The Neumann gap of a polyomino of 15 squares

· · A B · C ·
· D E F G H I
J K L · M · ·
N O · · · · ·

With ∂ψ/∂n = 0 on the boundary of these 15 unit squares, the continuum −∇² has λ₁ = 0. Bound λ₂. Refine the bounds with high-order elements.

Bounds are rounded outwards (lower ones down, upper ones up). Widths come from the printed bounds.

Let m be the mean of ψ on a square. Over adjacent pairs, Σ(m − m′)² ≤ ∫|∇ψ|², and the variance within the squares is at most ∫|∇ψ|²/π². Adding the variances between and within them gives 1/λ₂ ≤ 1/a + 1/π², where a is the gap of the squares' graph Laplacian.

Dropping BF, KL and NO leaves a tree. Join every pair of squares by its path. By Cauchy–Schwarz, 15/a is at most the largest total length of the paths through one link.

link | smaller side | sizes | each side's summed distances to it | total length
EF | CFGHIM | 6, 9 | 11, 17 | 6×9 + 9×11 + 6×17 = 255
FG | CGHIM | 5, 10 | 6, 26 | 5×10 + 10×6 + 5×26 = 240
DE | DJKNO | 5, 10 | 8, 21 | 5×10 + 10×8 + 5×21 = 235
DK | JKNO | 4, 11 | 4, 31 | 4×11 + 11×4 + 4×31 = 212
GH | CHI | 3, 12 | 2, 37 | 3×12 + 12×2 + 3×37 = 171
JK | JN | 2, 13 | 1, 43 | 2×13 + 13×1 + 2×43 = 125
AE | AB | 2, 13 | 1, 31 | 2×13 + 13×1 + 2×31 = 101
JN | N | 1, 14 | 0, 56 | 14 + 56 = 70
CH | C | 1, 14 | 0, 50 | 14 + 50 = 64
HI | I | 1, 14 | 0, 50 | 14 + 50 = 64
KO | O | 1, 14 | 0, 45 | 14 + 45 = 59
AB | B | 1, 14 | 0, 44 | 14 + 44 = 58
GM | M | 1, 14 | 0, 41 | 14 + 41 = 55
EL | L | 1, 14 | 0, 33 | 14 + 33 = 47

So a ≥ 1/17 and λ₂ ≥ 0.0584. The full Laplacian has the diagonal (2, 2, 1, 2, 4, 3, 3, 3, 1, 2, 4, 2, 1, 2, 2). With 0.112 taken off it, the pivots are 1.89, 1.36, 0.888, 1.89, 2.62, 1.42, 2.18, 1.30, 0.121, 1.89, 2.60, 0.292, −2.96, 1.21, 0.00050. Only M's is negative, so a > 0.112 and λ₂ ≥ 0.110. From above, try a bilinear ψ with these corner values:

  ·   ·  −3  −1   0  22  22   ·
  · −11  −7  −2   5  18  22  24
−17 −14 −10  −5   9  15  22  24
−17 −16 −13 −10  14  13   ·   ·
−17 −17 −16   ·   ·   ·   ·   ·

Summed from A to O, ∫|∇ψ|² = (120 + 156 + 64 + 150 + 204 + 712 + 592 + 204 + 24 + 34 + 112 + 196 + 100 + 4 + 52)/6 = 454, ∫ψ² = (438 + 78 + 15904 + 4044 + 1398 + 454 + 5254 + 13440 + 19056 + 9232 + 6376 + 3346 + 5890 + 10102 + 8674)/36 = 17281/6 and ∫ψ = −3/4. Without its mean, ψ gives λ₂ ≤ 0.158. On triangles of diameter h, Crouzeix–Raviart elements with Liu's correction, and conforming linear ones, give these lower and upper bounds:

h | edges | lower | upper | width/upper | time
1 | 103 | 0.120 | 0.163 | 26% | 7 ms
1/2 | 386 | 0.131 | 0.149 | 12% | 10 ms
1/4 | 1492 | 0.1364 | 0.1432 | 4.7% | 30 ms
1/8 | 5864 | 0.1384 | 0.1411 | 1.9% | 0.2 s (also bounding λ₃ to λ₆)

The finest mesh also proves λ₃ ≥ ρ = 0.482. For a normalized trial state u of energy Λ < ρ and a field σ with div σ = −Λu and σ·n = 0 on the walls, let η² = ∫|σ − ∇u|². Lehmann–Goerisch gives 1/λ₂ ≤ 1/Λ + ρη²/(Λ²(ρ − Λ)).

degree | triangles | η² | lower | upper Λ | width/upper | time
2 | 60 | 0.0055 | 0.1361 | 0.1436 | 5.2% | 20 ms
3 | 276, graded | 6.73×10⁻⁵ | 0.139689 | 0.1397846 | 0.068% | 50 ms
4 | 492, graded | 1.83×10⁻⁶ | 0.1397348 | 0.13973746 | 0.0019% | 90 ms